Weighted clusters for the SU(3) Heisenberg model on the pyrochlore lattice

SU(3) spins, each with three colours, sit on the infinite pyrochlore lattice (corner-sharing tetrahedra). Its 3D cell has four sites (A1 to A4), and A2(0,0,−1) is A2 shifted by (0,0,−1) cells. Each cell's twelve bonds are equivalent, with J = 1: A1–A2, A1–A2(0,0,−1), A1–A3, A1–A3(1,0,0), A1–A4, A1–A4(0,1,0), A2–A3, A2–A3(1,0,1), A2–A4, A2–A4(0,1,1), A3–A4, A3–A4(−1,1,0).
H = Σ J Pᵢⱼ counts each bond once. Pᵢⱼ swaps two sites' colours. Bound the ground-state energy per site, e.

Bounds are rounded outwards (lower ones down, upper ones up), and a tiny safety margin can shift even round values. Unless stated otherwise, gaps and percentages come from the printed numbers.

Let p be the mean of ⟨P⟩ over the bonds. Then e = 3p. The contents of Young diagrams with at most three rows show 6p ≥ −2 on a six-arm star (A1, A2, A3, A4, A2(0,0,−1), A3(1,0,0), A4(0,1,0)). Multiplying by 0.5 gives e ≥ −1.0000.

Any state bounds e from above. These repeat a unit along the given cell vectors, perhaps with commuting or disjoint gates on top, so that interval arithmetic can evaluate them on the infinite lattice.
optimized unit | repeated by | e ≤
four unentangled spins | (1,0,0) (0,1,0) (0,0,1) | 0.3334
two 10-site clusters | (1,0,0) (1,−2,1) (0,1,2) | −0.2002
one 10-site and one 6-site cluster joined by four 3-site gates | (1,0,0) (1,−2,0) (0,1,2) | −0.3426

For Anderson's cluster bound, spread one cell's total coupling, 12 for p, over the matching terms in a cluster, to make an operator W. Averaged over its symmetry copies, ⟨W⟩ = 4e in the ground state, so e ≥ λ/4 for its lowest eigenvalue λ. The weights can be tuned, and other terms added with weights that cancel over equivalent places, since neither changes that average. These are five of 30 clusters tried with tuned weights, each the best trade-off of bound and simplicity in its size range, except II, picked as a weaker contrast:
I, A1 with four of its six neighbours: A1, A2(0,0,−1), A3(1,0,0), A4(0,1,0), A2
II, a hexagon: A1, A2, A3(1,0,1), A1(1,0,1), A2(1,0,0), A3(1,0,0)
III, A1 with its six neighbours: A1, A2, A3, A4, A2(0,0,−1), A3(1,0,0), A4(0,1,0)
IV, A1 with its six neighbours and one further site: A1, A2(0,0,−1), A3(1,0,0), A4(0,1,0), A2, A3, A4, A1(0,0,−1)
V, a bond with its eight neighbours: A1, A2, A3, A4, A1(0,0,1), A2(0,0,−1), A3(1,0,0), A4(0,1,0), A3(1,0,1), A4(0,1,1)

The table has certified lower bounds on e, with the number of free weights in brackets. The gap is from a row's best bound to the best trial state's energy, relative to 1.3426, that state's depth below the infinite-temperature energy 1.
cluster | sites | bonds | equal weights | tuned weights | added pair terms | added three-site terms | gap | seconds
I | 5 | 7 | −1.2858 | −0.9787 (4) | none free | −0.9717 (6) | 47% | 0.1
II | 6 | 6 | −2.3028 | none free | none free | none free | 146% | <0.1
III | 7 | 12 | −1.0001 | −0.7501 (1) | none free | −0.7313 (2) | 29% | 0.2
IV | 8 | 13 | −1.1539 | −0.7501 (8) | −0.7501 (13) | −0.7310 (34) | 29% | 0.9
V | 10 | 18 | −1.0001 | −0.7431 (6) | −0.7415 (9) | not run | 30% | 1
On IV, tuned weights close 50% of the gap from −1.1539, added pair terms none and added three-site terms 2.4%. The 5 sites of I beat the 6 of II by 1.3311.

Number the sites of V from 1 to 10. Each row's terms share its weight evenly.
for | terms | equal weight | mean in a ground state of that W | tuned weight
p | 1–2 | 2/3 | 0.108 | 1.465
p | 1–3, 1–4, 2–3, 2–4 | 8/3 | −0.364 | 4.073
p | 1–6, 2–5 | 4/3 | 0.094 | 1.531
p | 1–7, 1–8, 2–9, 2–10 | 8/3 | −0.005 | 3.063
p | 3–4 | 2/3 | −0.650 | 0.433
p | 5–9, 5–10, 6–7, 6–8 | 8/3 | −0.591 | 0.957
p | 7–8, 9–10 | 4/3 | −0.903 | 0.478
Equal weights let p be −0.903 on 7–8 but 0.108 on the equivalent 1–2. Tuning gives these two terms the weights 0.24 and 1.5, and both means become −0.248 in a mixture of the tuned W's lowest states. For the Young diagrams [4,4,2], [4,3,3], [5,3,2], [6,2,2], [6,3,1], W's lowest levels are −2.9726, −2.9722, −2.9602, −2.8701, −2.2962, and no other sector goes below the least of them. With these rounded weights, interval Cholesky factorization proves W ≥ −2.9726, so e ≥ −0.7432. The table's −0.7431 comes from a separate certificate, with the weights tuned to seven decimals.

That optimum still tells apart operators that the lattice makes equivalent. Added terms equalize the sets (a) and (b) in turn.
set | added terms | mean just before its turn | weight
(a) | P on 1–9, 1–10, 2–7, 2–8 | 0.432 | 0.099
(a) | P on 3–5, 3–6, 4–5, 4–6 | 0.386 | −0.05
(a) | P on 3–8, 3–10, 4–7, 4–9 | 0.386 | −0.049
(b) | P on 1–5, 2–6 | 0.427 | 0.049
(b) | P on 3–7, 3–9, 4–8, 4–10 | 0.318 | −0.049
The seven earlier weights are now 1.498, 4.111, 1.54, 3.08, 0.409, 0.908, 0.454. With this rounding, W ≥ −2.9666, so e ≥ −0.7417, a gain of 0.0015. With unrounded weights, the two steps bring 47% and 53% of the gain. The table's −0.7415 comes from a separate certificate, with the weights tuned to seven decimals.

The best lower bound is the table's entry for IV with added three-site terms, whose certificate isn't printed. So −0.7310 ≤ e ≤ −0.3426, which is 0.6760 to 1.0644 below the unentangled state's 0.3334.